16 + 6 + 1 unequal charges on the sphere S² with the Yukawa repulsion exp(−2r)/r

23 classical particles lie on the unit sphere in ℝ³: 16 of kind A with charge q = 1, 6 of kind B with charge q = 3 and 1 of kind C with charge q = 4. A pair at chord distance r has the energy qq′ times exp(−2r)/r. Enclose the lowest total energy E₀.

Bounds are rounded outwards (lower ones down, upper ones up). Unless stated otherwise, gaps come from the printed bounds.

Write exp(−2r)/r as f(t), with t = x·y = 1 − r²/2. The zonal polynomials of S² are P₁ = t, P₂ = (3t² − 1)/2, P₃ = (5t³ − 3t)/2, P₄ = (35t⁴ − 30t² + 3)/8, … By the addition theorem, Σ_ij z_i z_j P_k(t_ij) ≥ 0 for any weights z.

First take z = q. Then any h = Σ c_k P_k ≤ f with c₁, c₂, … ≥ 0 gives E₀ ≥ [1444c₀ − 86h(1)]/2, as Σq = 38 and Σq² = 86. That is the Delsarte–Yudin problem for M = 722/43 ≈ 16.791 equal particles. If their low multipoles vanished, a particle's partners would have Σ t^j = M⟨t^j⟩ − 1, with the uniform average ⟨t^j⟩, that is −1, 4.5969, −1, 2.3581, −1, 1.3987, … The best h of degree m touches f at the nodes t of their Gauss or Radau rule, with weights w, and proves 43 Σ w f. The table uses the unrounded t and w.
m | t (w) | f(t) | lower bound
1 | −0.063 (15.79) | 0.03711 | 25.1
2 | −1 (3.89), 0.243 (11.9) | 0.009158, 0.06940 | 37.0
3 | −0.614 (7.68), 0.458 (8.11) | 0.01531, 0.1197 | 46.8
4 | −1 (1.65), −0.367 (7.73), 0.545 (6.41) | 0.009158, 0.02215, 0.1554 | 50.84
5 | −0.816 (3.83), −0.160 (6.58), 0.591 (5.38) | 0.01160, 0.03122, 0.1810 | 52.60
6 | −1 (0.46), −0.754 (3.81), −0.128 (6.25), 0.595 (5.27) | 0.009158, 0.01260, 0.03302, 0.1838 | 52.74

A single h touches f at the same t for all pairs, whatever their charges. Instead give pairs of the kinds a and b their own h_ab = c_ab + Σ G_k[a, b] P_k ≤ f. If the matrices G_k are positive semidefinite, each multipole term T_k = ½ Σ_ij q_i q_j G_k[a_i, a_j] P_k(t_ij) is nonnegative, and E is a constant plus Σ_pairs qq′(f − h_ab) + Σ T_k. A certificate of degree 3, checked in interval arithmetic, is
h_AA = 0.0945 + 0.2006 P₁ + 0.1576 P₂ + 0.0972 P₃
h_AB = 0.09186 + 0.1736 P₁ + 0.127 P₂ + 0.0632 P₃
h_AC = 0.08972 + 0.1629 P₁ + 0.1148 P₂ + 0.0527 P₃
h_BB = 0.0866 + 0.1503 P₁ + 0.1025 P₂ + 0.0412 P₃
h_BC = 0.08384 + 0.141 P₁ + 0.0926 P₂ + 0.0343 P₃
The lone C has no pair of its own, and G_k[C, C] = 0.1323, 0.0837, 0.0286. The G_k pass an exact positivity test, with determinants 6.3×10⁻¹¹, 6.4×10⁻¹⁰, 1.7×10⁻¹⁰. The constant is qq′c_ab for each pair, less ½q² Σ_k G_k[a, a] for each particle:
E₀ ≥ 120 × 0.0945 + 288 × 0.09186 + 64 × 0.08972 + 135 × 0.0866 + 72 × 0.08384 − 8 × 0.4554 − 27 × 0.294 − 8 × 0.2446 = 47.72724.

Semidefinite programs give the best certificates. The middle columns are the dual optimum's nearest shell with at least 0.05 partners, as t (partners), and are uncertified.
degree | A around A | A around B | A around C | B around B | B around C | lower bound | seconds
1 | 0.003 (15) | −0.05 (16) | −0.076 (16) | −0.106 (5) | −0.132 (6) | 25.3 | 0.1
2 | 0.334 (11.94) | 0.26 (11.69) | 0.225 (10.38) | 0.18 (3.8) | 0.142 (5.25) | 37.3 | 0.2
3 | 0.571 (8.43) | 0.477 (7.38) | 0.431 (7.62) | 0.374 (2.97) | 0.323 (3.53) | 47.75 | 0.2
5 | 0.745 (5.04) | 0.617 (4.48) | 0.549 (5.93) | 0.471 (2.49) | 0.395 (2.56) | 55.18 | 0.4
8 | 0.791 (2.57) | 0.656 (5.55) | 0.61 (6.69) | 0.473 (1.38) | 0.419 (0.82) | 56.727 | 0.6
13 | 0.788 (2.26) | 0.664 (5.78) | 0.615 (7.38) | 0.495 (0.95) | −0.064 (4.74) | 56.838 | 1.1
22 | 0.788 (2.27) | 0.664 (5.77) | 0.615 (7.35) | 0.495 (0.96) | −0.064 (4.7) | 56.839 | 2.2

The best of 800 numerical descents (point group C1) has its nearest pairs in these ranges (up to four in a row).
pairs | t (partners) | energy of all such pairs
A around A | 0.82 to 0.74 (2.63), 0.39 to 0.07 (3.5), 0.01 to −0.41 (4.63), −0.48 to −0.76 (2.75) | 12.5540
A around B | 0.7 to 0.59 (5.33), 0.24 to 0.14 (2.83), 0.07 to 0.003 (0.67), −0.19 to −0.46 (3.33) | 28.4078
A around C | 0.63 to 0.57 (6), 0.16 (1), 0.1 (1), 0.01 (1) | 5.7213
B around B | 0.55 to 0.5 (1), 0.08 to 0.06 (0.67), −0.01 to −0.04 (1), −0.12 (0.33) | 7.0982
B around C | 0.46 (1), −0.03 to −0.08 (2), −0.16 (1), −0.25 (1) | 3.1872
So 56.839 ≤ E₀ ≤ 56.969. Relative to the upper bound, the gap is 7.4% with a single h of degree 6, and with matrices 56% at degree 1, 35% at 2, 16% at 3, 3.1% at 5, 0.42% at 8, 0.23% at 13 and 0.23% at 22.

From unrounded values, the last gap comes from f − h on AB pairs (27%), f − h on AA pairs (10%), f − h on BB pairs (10%), T₈ (8%) and other terms, each no larger (45% in all). In the degree-22 certificate, the top eigenvectors of G₁, G₂, …, times the charges, weight a C 2.93, 2.5, 1.94, 1.3, 0.62, −0.12, −0.87, −1.62 times as much as an A, against the charge ratio 4.